Three electrons on a sphere around a monopole

Three electrons move on a continuous sphere of radius R = 8 bohr, pierced evenly by three flux quanta (all Landau levels, no Zeeman term). In units of R and ħ²/mR², and with kinetic momenta π, H = Σ½πᵢ² + ΣV over three pairs, with V = 8/r along the chord r. E is the lowest level with S = 1/2, L = 7/2.

Bounds are rounded outwards (lower ones down, upper ones up). Gaps come from the printed numbers.

Shells l = 3/2, 5/2, 7/2, 9/2, … have energies 0.75, 3.25, 6.75, 11.25, … This symmetry first occurs in the configuration (3/2)³, and has 1, 3, 4, 4, 2, 8, 3, … multiplets at kinetic energies 2.25, 4.75, 7.25, 8.25, 9.75, 10.75, 12.75, … So r ≤ 2 gives E ≥ 2.25 + 3 × 4 = 14.25.

In Legendre polynomials 1/r = ΣPₖ and r = 4/3 − (4/5)P₁ − (4/21)P₂ − (4/45)P₃ − … By exchange symmetry and angular momentum J, that state and the first of some other symmetries have these numbers of pairs.
pair | J | ⟨1/r⟩ = ⟨P₀⟩ + ⟨P₁⟩ + … | ⟨r⟩ | S = 1/2, L = 7/2 | S = 1/2, L = 5/2 | S = 3/2, L = 3/2 | S = 1/2, L = 3/2
(3/2)², antisymmetric | 0 | 1 − 3/5 + 1/5 − 1/35 = 4/7 | 16/9 | 0 | 0 | 1/2 | 5/4
(3/2)², antisymmetric | 2 | 1 − 3/25 − 3/25 − 1/175 = 132/175 | 2288/1575 | 3/2 | 3/2 | 5/2 | 1/4
(3/2)², symmetric | 1 | 1 − 11/25 + 1/25 + 3/175 = 108/175 | 176/105 | 0 | 7/10 | 0 | 9/20
(3/2)², symmetric | 3 | 1 + 9/25 + 1/25 + 1/1225 = 1716/1225 | 2288/2205 | 3/2 | 4/5 | 0 | 21/20
For S = 1/2, L = 7/2, first order is 2.25 + 8 × (1.13143 + 2.10122), so E ≤ 28.112. Bazley's V ≥ Π(ΠV⁻¹Π)⁻¹Π, with Π projecting on this configuration, puts 1/⟨r⟩ for ⟨1/r⟩, giving 2.25 + 8 × (1.03256 + 1.44559) ≈ 22.075, but the untouched levels start at 4.75, so only that much is proved.

Projecting V + c on all products under a kinetic cut leaves the others above cut − 3c. For example 1/(V + 5.9) ≈ 0.0809 − 0.0293P₁ − 0.0142P₂ − 0.00824P₃ − … Against Rayleigh–Ritz there, relative to the Coulomb shift 18.0:
cut | multiplets | c | lower | upper | gap | time
7.25 | 4 | 0 | 7.250 | 21.545 | 79% | 10 ms
9.75 | 12 | 0 | 9.750 | 20.545 | 60% | 40 ms
13.25 | 25 | 0 | 13.250 | 20.317 | 39% | 50 ms
18.75 | 56 | 0 | 18.750 | 20.270 | 8.4% | 90 ms
26.75 | 115 | 2.1 | 20.2637 | 20.2674 | 0.021% | 0.57 s
38.25 | 234 | 5.9 | 20.2643 | 20.2667 | 0.013% | 3.1 s
At the last cut c = 0 would give 20.2640. Altogether 20.2643 ≤ E ≤ 20.2667. In the trial state's main configurations, the projected (and trial) state has weight 0.502 (0.503) in (3/2)²(5/2), 0.360 (0.358) in (3/2)³, 0.058 (0.059) in (3/2)²(7/2), 0.053 (0.053) in (3/2)(5/2)² and 0.013 (0.013) in (5/2)³, and its pairs average P₁ ≈ −0.295 (−0.295), P₂ ≈ −0.088 (−0.088) and P₃ ≈ 0.042 (0.042).

The same method encloses those other symmetries' lowest levels.
symmetry | first in | first order | lowest level | against E
S = 1/2, L = 5/2 | (3/2)³ | 2.25 + 8 × (1.13143 + 0.43200 + 1.12065) ≈ 23.723 | [19.2308, 19.2331] | 1.0312 to 1.0359 below
S = 3/2, L = 3/2 | (3/2)³ | 2.25 + 8 × (0.28571 + 1.88571) ≈ 19.621 | [18.3944, 18.3955] | 1.8688 to 1.8723 below
S = 1/2, L = 3/2 | (3/2)³ | 2.25 + 8 × (0.71429 + 0.18857 + 0.27771 + 1.47086) ≈ 23.461 | [18.9088, 18.9117] | 1.3526 to 1.3579 below